12 repelling beads joined by 18 springs

Classical beads a to l move in three dimensions. Each of the springs ab, al, bc, be, bl, cd, cf, ci, de, dj, dk, ef, ei, fg, fh, gh, ij, ik has the energy r²/2, and each of the 66 pairs of beads adds 1/r, r being their distance. Springs can cross. Enclose the lowest energy E₀.

Bounds are rounded outwards (lower ones down, upper ones up), the best c down, and energies in other dimensions up. Unless stated otherwise, gaps come from the printed bounds, and shares of the gap are rounded so that they add up.

For any w > 0, 1/r ≥ m(w) − wr²/2 with m = (3/2)w^(1/3), and equality at w = 1/r³. Giving each pair a weight w leaves Σ m(w) plus a quadratic form in the positions, with the matrix Ω = L − L(w), where L is the springs' graph Laplacian and L(w) that of the weights. So Ω ⪰ 0 proves E₀ ≥ Σ m(w).

Equal weights. The degrees are 2, 4, 4, 4, 4, 4, 2, 2, 4, 2, 2, 2, and det(λ − L) = λ(λ − 2)(λ − 3)²(λ − 4)²(λ² − 5λ + 2)(λ⁴ − 15λ³ + 72λ² − 120λ + 48). Its lowest nonzero root, 0.4384, must cover the eigenvalue 12w of L(w), so w = 0.03653 (rounded down) and E₀ ≥ 32.84.

Paths. There are 18, 20, 16, 12 pairs at graph distances D = 1, 2, 3, 4. Try w = c/D³. By Cauchy–Schwarz a pair's r² is at most D times the sum of r² along a shortest path, so it loads each spring there by c/D², shared equally among such paths. The loads, divided by c, are
bc be cf ef: 1 + (15/4)/4 + 5/9 + 4/16 = 2.7431
ab bl fg fh: 1 + 2/4 + 3/9 + 4/16 = 2.0833
cd ci de ei: 1 + (5/2)/4 + 3/9 + 2/16 = 2.0833
dj dk ij ik: 1 + (7/4)/4 + 1/9 + 2/16 = 1.6736
al gh: 1
Loads up to 1 keep Ω ⪰ 0, so c ≈ 0.3646. The unrounded c gives m ≈ 1.0716, 0.5358, 0.3572, 0.2679 and E₀ ≥ 38.93. Testing Ω directly allows c = 0.4577, for 42.00.

Free weights. E is convex in the Gram matrix of the beads, so its minimum in 11 dimensions is easy to find, and its unrounded distances give the best w, here rounded down.
pairs | D | r | w | m | r in 3D
ab bl fg fh | 1 | 1.305 | 0.449 | 1.1486 | 1.31
al gh | 1 | 0.950 | 1.16 | 1.5761 | 0.95
bc be cf ef | 1 | 1.528 | 0.28 | 0.9813 | 1.53
cd ci de ei | 1 | 1.334 | 0.421 | 1.1242 | 1.34
dj dk ij ik | 1 | 1.228 | 0.539 | 1.2207 | 1.22
ac ae cg ch cl eg eh el | 2 | 2.751 | 0.048 | 0.5451 | 2.67–2.83
bd bi df fi | 2 | 2.356 | 0.0764 | 0.6365 | 2.13–2.61
bf | 2 | 2.362 | 0.0759 | 0.6351 | 2.33
ce | 2 | 0.968 | 1.1 | 1.5484 | 0.95
cj ck ej ek | 2 | 2.153 | 0.1 | 0.6962 | 2.01–2.33
di | 2 | 1.029 | 0.916 | 1.4568 | 0.99
jk | 2 | 1.493 | 0.3 | 1.0041 | 1.47
ad ai dg dh dl gi hi il | 3 | 3.513 | 0.023 | 0.4266 | 3.23–3.83
af bg bh fl | 3 | 3.465 | 0.024 | 0.4327 | 3.43
bj bk fj fk | 3 | 3.130 | 0.0325 | 0.4787 | 3.18
ag ah gl hl | 4 | 4.415 | 0.0116 | 0.3396 | 4.31–4.41
aj ak gj gk hj hk jl kl | 4 | 4.211 | 0.0133 | 0.3554 | 4.18–4.34
Ω has the diagonal 0.175, 2.2, 1.106, 0.919, 1.106, 2.2, 0.175, 0.175, 0.919, 0.304, 0.304, 0.175, and exact elimination finds only the positive pivots 0.175, 0.467, 0.400, 0.460, 0.01, 0.800, 0.008, 0.001, 0.006, 0.002, 0.001. So E₀ ≥ 46.64. Weights of 14 digits (0.02 s) give 46.678, and with the best of 150 descents in 3D,
46.678 ≤ E₀ ≤ 46.756.

Relative to the upper bound, the gap is 30% with equal weights, 17% with paths, 10% with the best c and 0.17% with free weights. The relaxed optimum spans 7 dimensions (numerically), with Σx² = 21.8, 20.8, 1.11, 0.530, 0.469, 0.451, 0.451 along its principal axes. The trial has Σx² = 21.8, 21.8, 2.44. Of the gap, from unrounded values, 0.2% is the quadratic form Ω, and the tangents lose 99.8%, led by the rows of bd (35.1%), ad (32.7%) and cj (20.4%). The best energies found in 1D (57.789) and in 2D (47.372) obey the same bound.